A particle in a wavy disc with the harmonics 2 and 5

A hard wall follows (1.5ρ cos t, ρ sin t), with ρ = 1 − 0.15 cos 2t + 0.05 cos 5t. Bound the lowest eigenvalue λ of the continuum −∇² inside.

Bounds, including those on the sums u and v, are rounded outwards (lower ones down, upper ones up). Percentages come from the printed bounds.

The area is 1.51875π, so Faber–Krahn gives λ ≥ 3.807. In polar coordinates, these two sums solve −∇²ψ = k²ψ exactly, for k = 1.92 and 2.02:

u = J₀(1.92r) + 0.01 J₁(1.92r) cos θ + 0.21 J₂(1.92r) cos 2θ − 0.22 J₃(1.92r) cos 3θ − 0.12 J₄(1.92r) cos 4θ + 2.6 J₅(1.92r) cos 5θ
v = J₀(2.02r) + 0.03 J₁(2.02r) cos θ + 0.12 J₂(2.02r) cos 2θ − 0.1 J₃(2.02r) cos 3θ − 0.3 J₄(2.02r) cos 4θ + 2.3 J₅(2.02r) cos 5θ

Along the part of the wall that symmetry doesn't repeat, with each term rounded to three decimals and left out if that gives zero:

t | r, θ | u on the wall | v on the wall
0° | 1.350, 0.0° | −0.093 + 0.005 + 0.096 − 0.051 − 0.010 + 0.060 = 0.007 | −0.154 + 0.013 + 0.057 − 0.026 − 0.029 + 0.066 = −0.073
15° | 1.300, 10.1° | −0.046 + 0.005 + 0.088 − 0.041 − 0.007 + 0.032 = 0.031 | −0.109 + 0.014 + 0.052 − 0.021 − 0.020 + 0.035 = −0.049
30° | 1.227, 21.1° | 0.025 + 0.005 + 0.066 − 0.019 − 0.001 − 0.010 = 0.066 | −0.038 + 0.014 + 0.039 − 0.010 − 0.002 − 0.011 = −0.008
45° | 1.230, 33.7° | 0.023 + 0.004 + 0.034 + 0.008 + 0.005 − 0.038 = 0.036 | −0.040 + 0.013 + 0.020 + 0.004 + 0.015 − 0.043 = −0.031
60° | 1.260, 49.1° | −0.008 + 0.003 − 0.013 + 0.037 + 0.008 − 0.018 = 0.009 | −0.071 + 0.010 − 0.008 + 0.019 + 0.023 − 0.020 = −0.047
75° | 1.227, 68.1° | 0.026 + 0.002 − 0.064 + 0.038 + 0.037 = 0.039 | −0.037 + 0.006 − 0.038 + 0.019 − 0.001 + 0.041 = −0.010
90° | 1.150, 90.0° | 0.106 − 0.083 − 0.006 = 0.017 | 0.043 − 0.050 − 0.017 = −0.024
105° | 1.126, 111.9° | 0.132 − 0.002 − 0.059 − 0.031 − 0.025 = 0.015 | 0.069 − 0.006 − 0.035 − 0.016 − 0.001 − 0.028 = −0.017
120° | 1.203, 130.9° | 0.050 − 0.004 − 0.012 − 0.034 + 0.006 + 0.015 = 0.021 | −0.013 − 0.010 − 0.007 − 0.017 + 0.019 + 0.016 = −0.012
135° | 1.320, 146.3° | −0.065 − 0.004 + 0.036 − 0.009 + 0.007 + 0.053 = 0.018 | −0.127 − 0.011 + 0.022 − 0.005 + 0.019 + 0.058 = −0.044
150° | 1.348, 158.9° | −0.091 − 0.004 + 0.071 + 0.023 − 0.001 + 0.016 = 0.014 | −0.152 − 0.012 + 0.042 + 0.012 − 0.003 + 0.017 = −0.096
165° | 1.262, 169.9° | −0.009 − 0.005 + 0.086 + 0.038 − 0.006 − 0.028 = 0.076 | −0.072 − 0.014 + 0.051 + 0.019 − 0.018 − 0.031 = −0.065
180° | 1.200, 180.0° | 0.053 − 0.005 + 0.087 + 0.040 − 0.007 − 0.035 = 0.133 | −0.010 − 0.015 + 0.052 + 0.020 − 0.020 − 0.039 = −0.012

A fine grid with a bound on the second derivative proves u ≥ 0.0059 and v ≤ −0.0063 on the whole wall. As v(0) = 1, a nodal domain of v lies inside, so λ ≤ 2.02² = 4.0804. If u were negative somewhere inside, that nodal domain would have the level 1.92², and so by Faber–Krahn an area of at least 1.568π. The area 1.51875π is too small. So u is positive, and by Barta λ ≥ 1.92² = 3.6864, which falls short of the first bound. Linear programs for the coefficients, which must leave a margin for the gaps in the grid, give:

highest order | lower | upper | gap/upper | time
0 | 3.15 | 4.59 | 31% | 0.2 s
1 | 3.16 | 4.43 | 29% | 0.3 s
2 | 3.46 | 4.25 | 19% | 0.3 s
4 | 3.55 | 4.17 | 15% | 0.4 s
7 | 3.81 | 3.96 | 3.8% | 0.5 s
11 | 3.855 | 3.919 | 1.6% | 0.7 s
17 | 3.876 | 3.899 | 0.59% | 1.3 s

The best lower bound, 3.876, beats Faber–Krahn by 1.8%.